The magnetization curve of the spin-(½, 1) Heisenberg comb with single-ion anisotropy

Each cell n ∈ ℤ has spins aₙ and bₙ of lengths ½ and 1 (ħ = 1), and

H = H₀ − h Sᶻ_total, with H₀ = Σₙ [aₙ·aₙ₊₁ + 0.5 aₙ·bₙ + 0.25 (bᶻₙ)²].

Bound M, the ground state's Sᶻ per cell, for h ≥ 0.

Bounds on energies, M and h are rounded outwards (lower ones down, upper ones up). Widths come from the printed bounds.

Let e(h) be the ground-state energy per cell. At h = 1.8, the translates of

K = 0.5 a₁·a₂ + 0.5 a₂·a₃ + 0.25 a₁·b₁ + 0.25 a₂·b₂ + 0.25 (bᶻ₂)² − 0.5 aᶻ₁ − 1.05 aᶻ₂ − 0.25 aᶻ₃ − 0.9 bᶻ₁ − 0.9 bᶻ₂

add up to H. The lowest sectors of K begin at −1.604 for total Sᶻ = ½ (18 states), −2.127 for 3/2 (12), −2.208 for 5/2 (5) and −1.95 for 7/2 (1). So e(1.8) ≥ −2.208.

Below, L ≤ e comes in the same way from clusters of up to seven spins, with the best added operator that cancels between translates. These are separate certificates, which are not printed, and L(1.8) = −2.153 improves on the bound from K. A matrix-product state with ⟨H₀⟩ ≤ ε and magnetization m (both rounded safely) gives e ≤ U = ε − hm, rounded up. Reversing all spins shows that M ≥ 0 for h > 0. A ground state at h is a trial state at h′, so (h′ − h)M ≤ U(h) − L(h′), and the best h′ on each side gives the last column. A cluster certificate proves M = 1.5 for h > 2.561.

h | ε | m | U | L | proved M
0 | −0.6017 | 0 | −0.6017 | −0.623 | within ±0.26
0.2 | −0.565 | 0.3571 | −0.6364 | −0.653 | 0.06 to 0.57
0.4 | −0.5106 | 0.5528 | −0.7317 | −0.75 | 0.39 to 0.84
0.6 | −0.3726 | 0.8337 | −0.8728 | −0.899 | 0.61 to 1.05
0.8 | −0.2851 | 0.9616 | −1.0543 | −1.097 | 0.77 to 1.09
1 | −0.2358 | 1.017 | −1.2528 | −1.297 | 0.88 to 1.13
1.2 | −0.1936 | 1.0554 | −1.46 | −1.498 | 0.93 to 1.16
1.4 | −0.1479 | 1.0906 | −1.6747 | −1.706 | 0.96 to 1.20
1.6 | −0.0945 | 1.1262 | −1.8964 | −1.925 | 0.99 to 1.24
1.8 | −0.0295 | 1.1644 | −2.1254 | −2.153 | 1.04 to 1.28
2 | 0.053 | 1.2077 | −2.3624 | −2.392 | 1.09 to 1.32
2.2 | 0.1639 | 1.2604 | −2.6089 | −2.641 | 1.13 to 1.36
2.4 | 0.3351 | 1.3346 | −2.8679 | −2.891 | 1.19 to 1.42
2.6 | 0.75 | 1.5 | −3.15 | −3.15 | 1.5

The trial magnetization rises at every step of this grid until it saturates.

At h = 1.2, the rows 0.6 and 1.8 give (−0.899 + 1.46)/0.6 ≤ M ≤ (−1.46 + 2.153)/0.6. That interval depends on the cluster (a run of sites in the order a₁, b₁, a₂, …) as follows. The row a₁…a₃ beats the −2.208 of K on the same cluster, because K has only simple weights and no other added operator.

best of up to three clusters of each length, by the sum of both L | L(0.6) | L(1.8) | M(1.2) | width, as a part of saturation | time
a₁b₁a₂ | −1.157 | −2.338 | 0.50 to 1.47 | 65% | 0.04 s
a₁…b₂ | −1.131 | −2.331 | 0.54 to 1.46 | 61% | 0.07 s
a₁…a₃ | −0.916 | −2.207 | 0.90 to 1.25 | 23% | 0.1 s
a₁…b₃ | −0.904 | −2.204 | 0.92 to 1.24 | 21% | 0.2 s
first table (up to 7 spins) | −0.899 | −2.153 | 0.93 to 1.16 | 15% | 0.8 s

The rounded table can't prove an exactly flat plateau, but it limits how wide one can be. A state of magnetization M has ⟨H₀⟩ ≥ L + hM for every row of the first table. To be a ground state it must lie at or below every trial energy, which is possible only between the fields listed here for chosen values of M.

M | ⟨H₀⟩ ≥ | lowest h | highest h
0 | −0.623 | 0 | (−0.565 + 0.623)/0.3571 ≤ 0.17
1/2 | −0.55 | (−0.55 + 0.565)/(0.5 − 0.3571) ≥ 0.10 | (−0.3726 + 0.55)/(0.8337 − 0.5) ≤ 0.54
1 | −0.297 | (−0.297 + 0.5106)/(1 − 0.5528) ≥ 0.47 | (−0.0945 + 0.297)/(1.1262 − 1) ≤ 1.61